Ground-state bootstrap of a Kerr oscillator with three-photon driving

A bosonic mode a has, with no cut-off on the number of quanta,
  H = a†²a² + a†a − (a†³ + a³) − 0.1(a†³a + a†a³).
Bound its lowest eigenvalue E₀ on both sides.

Bounds, including derived ones, are rounded outwards (lower ones down, upper ones up). Widths and growth factors come from the printed numbers, and keep two significant digits.

Means are taken in a ground state, averaged over complex conjugation, so they are real. The equation of motion is
  [a, H] = −0.3a†²a + 2a†a² − 0.1a³ − 3a†² + a
For y(m, n) = ⟨a†ᵐaⁿ⟩, stationarity is the recursion
  −0.1(m − 3n) y(m + 2, n) + 2(m − n) y(m + 1, n + 1) − 0.1(3m − n) y(m, n + 2) + 3n y(m + 2, n − 1) − 3m y(m − 1, n + 2) + 0.3n(n − 1) y(m + 1, n − 1) + (m − n)(m + n) y(m, n) − 0.3m(m − 1) y(m − 1, n + 1) + 3n(n − 1) y(m + 1, n − 2) − 3m(m − 1) y(m − 2, n + 1) + 0.1n(n − 2)(n − 1) y(m, n − 2) − 0.1m(m − 2)(m − 1) y(m − 2, n) + n(n − 2)(n − 1) y(m, n − 3) − m(m − 2)(m − 1) y(m − 3, n) = 0
Some of its first cases, as ⟨[O, H]⟩ = 0, are
  O = a: −0.1⟨a³⟩ + 1.7⟨a†a²⟩ − 3⟨a²⟩ + ⟨a⟩ = 0
  O = a²: −0.2⟨a⁴⟩ + 4⟨a†a³⟩ − 0.6⟨a†²a²⟩ − 6⟨a†a²⟩ + 4⟨a²⟩ − 0.6⟨a†a⟩ − 6⟨a⟩ = 0
  O = a†a²: 0.1⟨a†a⁴⟩ + 1.5⟨a†²a³⟩ + 3⟨a⁴⟩ − 6⟨a†a³⟩ + 2.4⟨a†a²⟩ − 6⟨a²⟩ = 0
  O = a³: −0.3⟨a⁵⟩ + 6⟨a†a⁴⟩ − 0.9⟨a†²a³⟩ − 9⟨a†²a²⟩ + 9⟨a³⟩ − 1.8⟨a†a²⟩ − 18⟨a†a⟩ − 0.6⟨a⟩ − 6 = 0
No operator lowers the ground energy, so ⟨O†[H, O]⟩ ≥ 0:
  O = a: 0.4⟨a†a³⟩ − 2⟨a†²a²⟩ + 3⟨a³⟩ − ⟨a†a⟩ ≥ 0
  O = a†: −0.4⟨a†a³⟩ + 2⟨a†²a²⟩ − 3⟨a³⟩ − 0.6⟨a²⟩ + 5⟨a†a⟩ + 1 ≥ 0
  O = a†a: 0.4⟨a†a³⟩ + 9⟨a³⟩ ≥ 0
  O = a²: 0.8⟨a†²a⁴⟩ − 4⟨a†³a³⟩ + 6⟨a†a⁴⟩ + 0.6⟨a†a³⟩ − 4⟨a†²a²⟩ + 6⟨a³⟩ ≥ 0
  O = a†²: −0.8⟨a†²a⁴⟩ + 4⟨a†³a³⟩ − 6⟨a†a⁴⟩ − 4.6⟨a†a³⟩ + 28⟨a†²a²⟩ − 18⟨a³⟩ − 4.8⟨a²⟩ + 40⟨a†a⟩ + 8 ≥ 0

For a short certificate, H equals −1.9 + v†Gv, where the positive pivots of G's Gaussian elimination show that it is a sum of squares:
  v = (a², a†a, a, a†, 1), G = [0.9631, −0.1, −0.165, −1, −0.147; −0.1, 0.0369, 0.073, 0.092, −0.125; −0.165, 0.073, 0.1631, 0.147, −0.299; −1, 0.092, 0.147, 1.05, 0.207; −0.147, −0.125, −0.299, 0.207, 0.85], pivots ≈ 0.96, 0.027, 0.017, 0.0064, 0.030
So E₀ ≥ −1.9.

By themselves, squares O†O with O above degree 2 add nothing, since their leading terms can't cancel. They count in the rows that impose both ⟨O†O⟩ ≥ 0 and ⟨O†[H, O]⟩ ≥ 0. The table has the least and greatest ⟨H⟩ that the constraints allow, for all O up to a degree, from exactly checked semidefinite duals. The width between them is relative to 1.14, the best upper bound's gain over the best coherent state, whose energy is about −0.459.

constraints | free moments | lower | upper | width | seconds
squares only | 8 | −1.659 | none | — | 0.01
both, degree 2 | 9 | −1.659 | −0.516 | 1.0 | 0.03
both, degree 3 | 12 | −1.633 | −0.818 | 0.71 | 0.06
both, degree 4 | 15 | −1.59570 | −0.902 | 0.61 | 0.1
both, degree 5 | 18 | −1.59533293 | −1.5939 | 0.0013 | 0.2
both, degree 6 | 21 | −1.59533292 | −1.59533291 | 8.8×10⁻⁹ | 0.5

A trial state with 70 oscillator states gives E₀ ≤ −1.59533291. With constraints left out at degree 5, and a looser tolerance that alone can cost up to 2×10⁻⁸, each bound's distance from the opposite end of the best interval, [−1.59533292, −1.59533291], grows by the factor in brackets:

restriction | lower | upper
O above degree 2 only annihilates | −1.659 (×3.2×10⁶) | −0.605 (×690)
O above degree 2 has at most one creation operator | −1.6028 (×3.7×10⁵) | −0.864 (×510)
⟨O†[H, O]⟩ ≥ 0 only to degree 4, stationarity kept | −1.59533298 (×3.5) | −1.574 (×15)
⟨O†O⟩ only to degree 4 | −1.595344 (×550) | −1.210 (×270)

With ⟨H⟩ at most the trial state's energy, the constraints bound other means, beside uncertified values.

mean of | certified at degree 5 | an optimum with squares only
a†a | [1.83543, 1.83544] | 2.11
a†²a² | [5.35169, 5.35171] | 5.66
a† + a | [2.41646, 2.41647] | 2.45
a†² + a² | [3.80175, 3.80176] | 3.76

The best coherent state, rounded to a = 1.4, gives E₀ ≤ −0.454. On the Fock states |0⟩, |1⟩, |2⟩, |3⟩, |4⟩,
  H = [0, 0, 0, −√6, 0; 0, 1, 0, −0.1√6, −2√6; 0, 0, 4, 0, −0.4√3; −√6, −0.1√6, 0, 9, 0; 0, −2√6, −0.4√3, 0, 16],
and the vector (1, 0.33, 0.01, 0.26, 0.1) gives E₀ ≤ −0.64. The ratio ⟨a†²a²⟩/⟨a†a⟩² is in [1.5885, 1.5887], so the quanta are bunched. The variance of i(a† − a) is in [0.8691, 0.8692], below the vacuum's 1.